Bounds on the magnetization curve of the spin-1 Heisenberg antiferromagnet on the Union Jack lattice with centred triangles, J = (1, 1/2, 2/3, 1)

Spins 1 sit on the infinite Union Jack lattice with centred triangles. Its 2D cell has six sites (A, B, C1 to C4), and A(1,0) is A shifted by (1,0) cells. Each cell's 18 bonds form four symmetry classes:
class 1, J₁ = 1: A–A(1,0), A–A(0,1) (making a connected net)
class 2, J₂ = 1/2: A–B, A–B(1,0), A–B(0,−1), A–B(1,−1) (making a connected net)
class 3, J₃ = 2/3: A–C1, A–C1(1,0), A–C2, A–C2(1,0), A–C3, A–C3(0,−1), A–C4, A–C4(0,−1) (spokes, making a connected net)
class 4, J₄ = 1: B–C1(0,1), B–C2, B–C3, B–C4(−1,0) (spokes, making four-arm stars)
H = Σ J Sᵢ·Sⱼ − h Σ Sᶻᵢ counts each bond once, with ħ = 1. Bound the ground-state energy per site e at every h ≥ 0, and the field h* at which all spins become polarized.

Decimal bounds and ranges are rounded outwards (lower ends down, upper ends up), the cone's coefficient of sin²θ up and its highest h down. Gaps and the trial energy's size come from the rounded bounds.

Let c₁, c₂, c₃, c₄ be the mean of ⟨S·S⟩ over each class, and m that of ⟨Sᶻ⟩, which by site letter is m = (1/6)m(A) + (1/6)m(B) + (2/3)m(C). Then e = (1/3)c₁ + (1/3)c₂ + (8/9)c₃ + (2/3)c₄ − hm. A piece with total spin T has Tᶻ ≤ T, so any rising line under its levels, plotted against T, is an operator inequality in Tᶻ. Averaged over the piece's symmetry copies, it holds for these means in any state. S₁, S₂, … are a piece's spins as listed, and a sum of spins shares its letter with its quantum number.

The bond A–A(1,0) has levels −2, −1, 1 at T = 0, 1, 2, so c₁ ≥ max[−2, 2m(A) − 2, 4m(A) − 3].
The bond A–B likewise gives c₂ ≥ max[−2, m(A) + m(B) − 2, 2m(A) + 2m(B) − 3].
The bond A–C1 likewise gives c₃ ≥ max[−2, m(A) + m(C) − 2, 2m(A) + 2m(C) − 3].
The bond B–C1(0,1) likewise gives c₄ ≥ max[−2, m(B) + m(C) − 2, 2m(B) + 2m(C) − 3].
(a) On the 5-site piece {A, A(1,0), C1(1,0), B(1,0), C2(1,0)}, K = S₁+S₂, L = S₄+S₅, M = S₃+L and T = K+M give 2K·M + 2S₄·S₅ + 3S₁·S₂ = T(T+1) − M(M+1) + L(L+1) + (1/2)K(K+1) − 10. Its lowest level for each T is −11, −11, −9, −4, 5, 17 at T = 0, 1, 2, 3, 4, 5, and Tᶻ averages to 2m(A) + m(B) + 2m(C). So
  3c₁ + 4c₂ + 8c₃ + 2c₄ ≥ max[−11, 4m(A) + 2m(B) + 4m(C) − 13, 10m(A) + 5m(B) + 10m(C) − 19, 18m(A) + 9m(B) + 18m(C) − 31, 24m(A) + 12m(B) + 24m(C) − 43].
(b) On the four-arm star {B, C2, C3, C1(0,1), C4(−1,0)}, K = S₂+S₃+S₄+S₅ and T = S₁+K give S₁·K = (1/2)T(T+1) − (1/2)K(K+1) − 1. Its lowest level for each T is −2, −3, −4, −5, −1, 4 at T = 0, 1, 2, 3, 4, 5, and Tᶻ averages to m(B) + 4m(C). So
  4c₄ ≥ max[−5, 4m(B) + 16m(C) − 17, 5m(B) + 20m(C) − 21].
(c) On the braced square {C1(1,0), C2(1,0), A, A(1,0)}, K = S₁+S₂, L = S₃+S₄ and T = K+L give 2K·L + 3S₃·S₄ = T(T+1) + (1/2)L(L+1) − K(K+1) − 6. Its lowest level for each T is −9, −9, −6, 1, 11 at T = 0, 1, 2, 3, 4, and Tᶻ averages to 2m(A) + 2m(C). So
  3c₁ + 8c₃ ≥ max[−9, 6m(A) + 6m(C) − 12, 14m(A) + 14m(C) − 20, 20m(A) + 20m(C) − 29].

Minimizing e under these, with c₁ ≤ 1, c₂ ≤ 1, c₃ ≤ 1, c₄ ≤ 1, |m(A)| ≤ 1, |m(B)| ≤ 1 and |m(C)| ≤ 1, gives a broken line:
h | optimal c₁, c₂, c₃, c₄ | optimal m(A), m(B), m(C) | e ≥
0 to 2 | 1, 1/8, −3/2, −5/4 | −1/4, 0, 3/4 | −43/24 − (11/24)h
2 to 4 | 2/3, −5/8, −1, −5/4 | 0, −1, 1 | −41/24 − (1/2)h
4 to 25/4 | 2/3, −5/8, −1, −1/4 | 0, 0, 1 | −25/24 − (2/3)h
25/4 to 34/3 | 2/3, 0, −1, 1 | 0, 1, 1 | −(5/6)h
34/3 to 46/3 | 1/3, 1/2, 0, 1 | 1/2, 1, 1 | 17/18 − (11/12)h
above 46/3 | 1, 1, 1, 1 | 1, 1, 1 | 20/9 − h
As e is concave in h, and its slope is at least −1, only the corners need proof, each by a positive combination of the inequalities. For example:
  h = 0: e = (1/12)(3c₁ + 4c₂ + 8c₃ + 2c₄) + (1/2)c₄ + (1/36)(3c₁ + 8c₃) ≥ −11/12 − 5/8 − 1/4 = −43/24
  h = 25/4: e = (5/8)(−m(C)) + (1/12)(3c₁ + 4c₂ + 8c₃ + 2c₄ − 10m(A) − 5m(B) − 10m(C)) + (1/8)(4c₄ − 5m(B) − 20m(C)) + (13/576)(3c₁ + 8c₃ − 6m(A) − 6m(C)) + (1/192)(3c₁ + 8c₃ − 14m(A) − 14m(C)) ≥ −5/8 − 19/12 − 21/8 − 13/48 − 5/48 = −125/24
  h = 46/3: e = (5/9)(−m(B)) + (20/3)(−m(C)) + (1/2)(c₄ − 2m(B) − 2m(C)) + (1/12)(3c₁ + 4c₂ + 8c₃ + 2c₄ − 24m(A) − 12m(B) − 24m(C)) + (1/36)(3c₁ + 8c₃ − 20m(A) − 20m(C)) ≥ −5/9 − 20/3 − 3/2 − 43/12 − 29/36 = −118/9

Trial states give upper bounds. In the cone state the spins have azimuth 0° at A, 0° at B, 90° at C1, 155° at C2, 205° at C3, 270° at C4, advancing by 115° and 115° per cell along the axes, and one polar angle θ. So e ≤ −1.0516 sin²θ + (20/9) cos²θ − h cos θ, which is least at cos θ ≈ 0.1527 h, up to 1.
State 1 has A and B down and the rest up: c₁ = 1, c₂ = 1, c₃ = −1, c₄ = −1 and m = 1/3, so e ≤ −8/9 − (1/3)h.
State 2 has A down and the rest up: c₁ = 1, c₂ = −1, c₃ = −1, c₄ = 1 and m = 2/3, so e ≤ −2/9 − (2/3)h.
State 3 has all spins up: c₁ = 1, c₂ = 1, c₃ = 1, c₄ = 1 and m = 1, so e ≤ 20/9 − h.

The pieces are added one at a time below. Gaps are relative to 1.051, the size of the trial energy at h = 0. The last column is what the inequalities allow once e is at most the trial energy, before that is rounded.
h | e ≥ from bonds | with (a) | with (b) | with (c) | e ≤ | gap | m over its saturated value
0 | −4.445 | −2.223 | −1.889 | −1.792 | −1.051 (cone) | 71% | ≤ 0.67
2.5 | −5.278 | −3.473 | −3.139 | −2.959 | −1.888 (state 2) | 102% | 0.03 to 0.86
5 | −6.278 | −4.899 | −4.561 | −4.375 | −3.555 (state 2) | 78% | 0.35 to 0.93
7.5 | −7.889 | −6.591 | −6.362 | −6.250 | −5.277 (state 3) | 93% | 0.46 to 1.00
10 | −9.556 | −8.477 | −8.445 | −8.334 | −7.777 (state 3) | 53% | 0.68 to 1.00
12.5 | −11.639 | −10.570 | −10.570 | −10.514 | −10.277 (state 3) | 23% | 0.81 to 1.00
15 | −13.723 | −12.862 | −12.862 | −12.806 | −12.777 (state 3) | 2.8% | 0.90 to 1.00

Above h = 46/3 the lower bound equals the polarized state's energy, so h* ≤ 46/3 < 15.334. The cone is lower than that state up to h = 6.547. Small tilts εu, with u = 1, 0, 0, 0, 0, 0 on A, B, C1, C2, C3, C4 and reversed with each step along the first or second axis, do better. As Σ(uᵢ − uⱼ)² is 8, 4, 8 and 0 by class, they change a cell's energy by ε²/2 times hΣSᵢuᵢ² − ΣJSᵢSⱼ(uᵢ − uⱼ)² = h − 46/3, which is negative for h < 46/3. So h* = 46/3 exactly.